6 repelling beads joined by 8 springs

Classical beads a to f move in three dimensions. Each of the springs ab, af, bc, cd, ce, cf, de, ef has the energy r²/2, and each of the 15 pairs of beads adds 1/r, r being their distance. Springs can cross. Enclose the lowest energy E₀.

Bounds are rounded outwards (lower ones down, upper ones up), the best c down, and energies in other dimensions up. Gaps come from the printed bounds.

For any w > 0, 1/r ≥ m(w) − wr²/2 with m = (3/2)w^(1/3), and equality at w = 1/r³. Giving each pair a weight w leaves Σ m(w) plus a quadratic form in the positions, with the matrix Ω = L − L(w), where L is the springs' graph Laplacian and L(w) that of the weights. So Ω ⪰ 0 proves E₀ ≥ Σ m(w).

Equal weights. The degrees are 2, 2, 4, 2, 3, 3, and det(λ − L) = λ(λ − 3)(λ⁴ − 13λ³ + 58λ² − 102λ + 58). Its lowest nonzero root, 1.10878, must cover the eigenvalue 6w of L(w), so w = 0.1847 (rounded down) and E₀ ≥ 12.81.

Paths. There are 8, 6, 1 pairs at graph distances D = 1, 2, 3. Try w = c/D³. By Cauchy–Schwarz a pair's r² is at most D times the sum of r² along a shortest path, so it loads each spring there by c/D², shared equally among such paths. The loads, divided by c, are
bc: 1 + 3/4 + (1/3)/9 = 1.787
af: 1 + 2/4 + (2/3)/9 = 1.5741
cd: 1 + (3/2)/4 + (2/3)/9 = 1.4491
cf ef: 1 + (3/2)/4 + (1/3)/9 = 1.412
ab: 1 + 1/4 + (1/3)/9 = 1.287
ce: 1 + 1/4 = 1.25
de: 1 + (1/2)/4 + (1/3)/9 = 1.162
Loads up to 1 keep Ω ⪰ 0, so c ≈ 0.5596. The unrounded c gives m ≈ 1.2361, 0.6180, 0.4120 and E₀ ≥ 14.00. Testing Ω directly allows c = 0.6858, for 14.99.

Free weights. E is convex in the Gram matrix of the beads, so its minimum in 5 dimensions is easy to find, and its unrounded distances give the best w, here rounded down.
pairs | D | r | w | m
ab | 1 | 1.114 | 0.723 | 1.34629
af | 1 | 1.203 | 0.573 | 1.24588
bc | 1 | 1.285 | 0.471 | 1.16707
cd | 1 | 1.167 | 0.629 | 1.28521
ce | 1 | 1.032 | 0.911 | 1.45411
cf | 1 | 1.117 | 0.717 | 1.34255
de | 1 | 1.047 | 0.872 | 1.43306
ef | 1 | 1.144 | 0.668 | 1.31124
ac | 2 | 1.764 | 0.182 | 0.85006
ae | 2 | 2.283 | 0.084 | 0.65693
bd | 2 | 2.406 | 0.0717 | 0.62316
be | 2 | 2.214 | 0.0922 | 0.67764
bf | 2 | 1.571 | 0.257 | 0.95368
df | 2 | 1.984 | 0.128 | 0.75595
ad | 3 | 2.900 | 0.0409 | 0.51681
Ω has the diagonal 0.397, 0.385, 1.09, 0.258, 0.373, 0.657, and exact elimination finds only the positive pivots 0.397, 0.192, 0.164, 0.005, 0.004. So E₀ ≥ 15.6196. Weights of 14 digits (<0.01 s) give 15.624063, and with the best of 150 descents in 3D,
15.624063 ≤ E₀ ≤ 15.624064.

Relative to the upper bound, the gap is 18% with equal weights, 10% with paths, 4.1% with the best c and under 0.0001% with free weights. The relaxed optimum spans 2 dimensions (numerically), with Σx² = 5.79, 1.58 along its principal axes. In a ground state the form ½ Σ Ω_ij x_i·x_j of the 14-digit weights can't exceed their gap, 1×10⁻⁶. Past its lowest 3, the eigenvalues of that Ω exceed 0.48, so the squared distances from a plane sum to at most 5×10⁻⁶. In 1D the best found is 17.189.